Lehmann's bounds on two ¹Σ⁺ levels of BHeH⁶⁺ (line with spacings R and 3R/2, R = 1 bohr)

Two electrons move in the continuum around fixed nuclei: H, He and B lie on a line in that order, with spacings R and 3R/2, where R = 1. In atomic units Ĥ = h₁ + h₂ + 1/r₁₂, with h = −∇²/2 − 1/r_H − 2/r_He − 5/r_B. Energies omit the nuclear repulsion, 2/1 + 10/1.5 + 5/2.5 ≈ 10.667. The point group is C∞v, of whose rotations about the z axis only multiples of 45° are used to sort the states. In the sector ¹Σ⁺ (totally symmetric), the levels are E₀ ≤ E₁ ≤ …, with each multiplet counted once. Enclose the lowest few together.

Energy bounds are rounded outwards (lower ones and ρ down, upper ones up), and certified gaps are rounded up. The height above E₀ and its percentage come from the printed bounds.

The states of h below −1.48 are counted by the eigenvalues above 1 of its Birman–Schwinger kernel. Expanding that in 1950 Sturmians, with a bound on the rest, shows that eigenvalue number 31 is at most 0.98, so there are only 30: 10×σ + 6×π + 3×δ + φ. Gaussian orbitals |i⟩ approximate those, and 4×σ + 2×π more allow for correlation. Bounds on their residuals prove h ≥ Σ eᵢ|i⟩⟨i| − 1.48(1 − P), where P projects on all 38. These are the main ones used below, with their radius about the centre of charge, their mean inverse distance from each kind of centre (which shows where they sit) and their e:

orbital | √⟨r²⟩ | ⟨1/r_H⟩ | ⟨1/r_He⟩ | ⟨1/r_B⟩ | e
1σ | 0.763 | 0.40 | 0.67 | 5.00 | −14.245
2σ | 0.961 | 0.84 | 1.99 | 0.88 | −6.405
3σ | 1.25 | 0.93 | 1.21 | 1.08 | −4.509
4σ | 1.6 | 0.33 | 0.49 | 1.31 | −4.399
5σ | 2.0 | 0.92 | 0.99 | 0.55 | −3.202
6σ | 2.1 | 0.82 | 0.66 | 0.67 | −2.602
7σ | 2.9 | 0.26 | 0.34 | 0.62 | −2.261

Without repulsion a configuration has its bare energy, the sum of its e. A state with an electron outside P is only known to lie above −14.245 − 1.48 = −15.725, a ceiling on every bound from these orbitals. Bazley's projection restores part of the repulsion: by Cauchy–Schwarz, 1/r₁₂ is at least the operator that is (Q r₁₂ Q)⁻¹ on a set Q of configurations and 0 elsewhere, so that replacement lowers every level.

Alone in Q, a configuration is lifted by 1/⟨r₁₂⟩, which is less than its true ⟨1/r₁₂⟩, while the others stay at their bare energies. The lowest few are:

sector | configuration | bare | ⟨r₁₂⟩ | bare + 1/⟨r₁₂⟩ | ⟨1/r₁₂⟩
¹Σ⁺ | (1σ)² | −14.245 − 14.245 = −28.490 | 0.4379 | −26.21 | 3.12
¹Σ⁺ | 1σ 2σ | −14.245 − 6.405 = −20.650 | 1.411 | −19.94 | 0.878
¹Σ⁺ | 1σ 3σ | −14.245 − 4.509 = −18.754 | 1.442 | −18.06 | 1.08
¹Σ⁺ | 1σ 4σ | −14.245 − 4.399 = −18.644 | 1.113 | −17.75 | 1.26
¹Σ⁺ | 1σ 5σ | −14.245 − 3.202 = −17.447 | 2.238 | −17.00 | 0.558
¹Σ⁺ | 1σ 6σ | −14.245 − 2.602 = −16.847 | 2.271 | −16.41 | 0.654
¹Σ⁺ | 1σ 7σ | −14.245 − 2.261 = −16.506 | 2.315 | −16.07 | 0.610

That projection supplies a ρ ≤ Eₙ. Take the lowest n Ritz functions ψ of K correlated Gaussians, with upper bounds λ and residuals r = (Ĥ − λ)ψ. If their matrix of (Ĥ − x)(Ĥ − ρ) has k negative eigenvalues, then at least k levels lie between x and ρ, so Eₙ₋ₖ > x. That is Lehmann's bound. Even with half its kinetic energy, h is certified to stay above −30. So with T the electrons' kinetic energy and any s > 0, Ĥ + c ≥ (T + s)/2 for c = 60 + s/2. Dividing the product by Ĥ + c gives a weighted bound, in which (ρ + c)μ takes the place of ‖r‖² when x is near λ, for a certified μ ≥ 2⟨r|(T + s)⁻¹|r⟩. For comparison, "one by one" estimates the gap from applying that to single functions from the top down, each taking as its ρ the better of the result for the level above and Bazley's bound on it.

¹Σ⁺ has 14·15/2 (σ⊗σ) + 8·9/2 (π⊗π) + 3·4/2 (δ⊗δ) + 1·2/2 (φ⊗φ) = 148 configurations. With Q made from the lowest orbitals:

orbitals | size of Q | E₀ ≥ | E₁ ≥ | E₂ ≥
1 | 1 | −26.207 | −20.650 | −18.754
2 | 3 | −26.195 | −19.934 | −18.754
4 | 4 | −26.189 | −19.933 | −18.754
5 | 7 | −26.168 | −19.893 | −18.644
8 | 13 | −26.124 | −19.891 | −17.969
12 | 25 | −26.110 | −19.882 | −17.912
18 | 47 | −26.098 | −19.879 | −17.910
30 | 83 | −26.090 | −19.876 | −17.900
34 | 113 | −26.015 | −19.868 | −17.894
38 | 148 | −25.808 | −19.852 | −17.820

Take n = 2, ρ = −17.82, s = 20 and c = 70. In brackets is each Ritz value's gap to its weighted lower bound, with both rounded outwards:

K | λ₀ | λ₁ | seconds
8 | −25.313 (2.543) | −19.681 (4.510) | 0.3
16 | −25.486 (0.374) | −19.773 (2.366) | 0.6
32 | −25.506 (0.059) | −19.821 (0.371) | 1.5
64 | −25.5098 (0.0065) | −19.829 (0.042) | 4.0
128 | −25.51018 (0.00030) | −19.8297 (0.0037) | 13
256 | −25.510197 (0.000056) | −19.82983 (0.00046) | 47

At K = 256, the certified gaps compare with the estimates from the matrix's diagonal alone:

level | ‖r‖²/(ρ − λ) | unweighted gap | μ(ρ + c)/(ρ − λ) | weighted gap | one by one
E₀ | 3.47/7.690197 ≈ 0.45 | 0.46 | 8.10×10⁻⁶·52.18/7.690197 ≈ 5.5×10⁻⁵ | 0.000056 | 7.2×10⁻⁵
E₁ | 3.26/2.00983 ≈ 1.6 | 1.7 | 1.73×10⁻⁵·52.18/2.00983 ≈ 0.00045 | 0.00046 | 0.00045

level | leading configurations (uncertified) | best enclosure | height above E₀
E₀ | (1σ)² 98% | [−25.510253, −25.510197] | —
E₁ | 1σ 2σ 97% | [−19.83029, −19.82983] | [5.679907, 5.680423] (±0.0045%)